Gap of an XYZ ferromagnet at its factorizing field on the breathing kagome lattice

Spins ½ sit on the breathing kagome lattice (each site has 2 up-triangle bonds and 2 down-triangle bonds). H sums a term h over the bonds: P + (2/3)Q on up-triangle bonds and P + Q on down-triangle bonds, where P projects on |↑↑⟩ − 2|↓↓⟩ and Q on the singlet. Bound the least nonzero level Δ in the limit of large tori.

All bounds are rounded outwards (lower ones down, upper ones up). The percentage width comes from the printed bounds.

In Pauli matrices, h = 5/12 − (11/30)XX′ + (1/30)YY′ + (1/12)ZZ′ − (3/20)(Z + Z′) on up-triangle bonds and h = 1/2 − (9/20)XX′ − (1/20)YY′ − (3/20)(Z + Z′) on down-triangle bonds. The two uniform products of |↑⟩ ± (√2/2)|↓⟩ have zero energy, and overlap by 1/3 per site.

Upper bounds. Call one ground state's spin 0 and the orthogonal spin 1. Then h on up-triangle bonds gives 01 the energy 11/15 and 11 the energy 1/5, with amplitude 1/15 for 01 ↔ 10 and −√2/5 for 01 ↔ 11; h on down-triangle bonds gives 01 the energy 9/10 and 11 the energy 1/5, with amplitude −1/10 for 01 ↔ 10 and −√2/5 for 01 ↔ 11. Waves of a few flips become orthogonal to both ground states on large tori. One flip spread evenly over all sites costs 2 × 4/5 + 2 × 4/5 = 16/5. The normalized uniform waves of one flip, two on up-triangle bonds and two on down-triangle bonds have the matrix [[16/5,−2√2/5,−2√2/5], [−2√2/5,27/5,0], [−2√2/5,0,71/15]], whose lowest level gives Δ ≤ 2.90. The best one-flip Bloch wave found gives Δ ≤ 3.01. Bloch waves of all configurations within 1, 2, 3 moves of one flip (9, 35, 152 per cell, 0.09 s) give 2.81, 2.75, 2.74, and 82.3% of the best one's weight is on single flips. Allowing up to 5 moves gains nothing in the first 3 digits.

Lower bounds come from H² ≥ γH. In H², products of disjoint bonds are ≥ 0, and adjacent ones obey {h,h′} ≥ −c(h + h′), with c set by the worse parity sector of three spins:
down-triangle then down-triangle, on ↑↑↑, ↓↓↑, ↓↑↓, ↑↓↓: h + h′ = [[4,−4,0,−4], [−4,13,−5,0], [0,−5,10,−5], [−4,0,−5,13]]/10, {h,h′} = [[8,−28,40,−28], [−28,80,−65,41], [40,−65,50,−65], [−28,41,−65,80]]/100, c = 3/10
down-triangle then up-triangle, on ↑↑↑, ↓↓↑, ↓↑↓, ↑↓↓: h + h′ = [[12,−12,0,−12], [−12,34,−10,0], [0,−10,25,−15], [−12,0,−15,39]]/30, {h,h′} = [[12,−32,50,−42], [−32,80,−65,49], [50,−65,50,−85], [−42,49,−85,120]]/150, c = 0.2876 ≤ 0.288
up-triangle then up-triangle, on ↓↑↑, ↑↓↑, ↑↑↓, ↓↓↓: h + h′ = [[8,−5,0,−6], [−5,10,−5,0], [0,−5,8,−6], [−6,0,−6,24]]/15, {h,h′} = [[30,−40,61,−102], [−40,50,−40,60], [61,−40,30,−102], [−102,60,−102,288]]/225, c = 31/120
Also (2/3)h ≤ h² ≤ h on up-triangle bonds and h² = h on down-triangle bonds. So the weakest bonds, the up-triangle ones, are left with γ = 2/3 − 2 × 31/120 − 4 × 0.288 ≈ −1.0, which proves nothing.

Knabe's argument squares the star of bonds at each site, which counts each adjacent pair once and each h² twice. The star of 4 has gap ≥ 0.664 (a root of 6750x³ − 33075x² + 44640x − 17044). Then each bond is left with γ = 0.664 + 0.664 − 1, and Δ ≥ 0.328.
The triangles of bonds have gap 6/5 or 7/5. Square each instead, correct the count of h², and pay c for the adjacent pairs left over. Then the weakest bonds, the up-triangle ones, are left with γ = 1 × 6/5 − 4 × 0.288, and Δ ≥ 0.048.

A semidefinite program instead splits H² − γH, sharing out its nearby products and each P and Q among clusters so that every cluster's operator is ≥ 0:
clusters added | shapes so far | unknown weights | Δ ≥ | seconds
three connected sites | 3 | 8 | 0.277 | 0.03
a site with its neighbours and all their mutual bonds | 4 | 24 | 0.905 | 0.06
loops of 3 and 6 sites | 5 | 32 | 1.00 | 0.1
all connected sets of 4 | 11 | 76 | 1.01 | 0.2
all connected sets of 5 | 24 | 264 | 1.37 | 0.5
two loops with a common bond, up to 7 sites | 26 | 316 | 1.79 | 1
Without the products of disjoint bonds, the last row would give 0.828.

So 1.79 ≤ Δ ≤ 2.74, a width of 35% of the upper bound.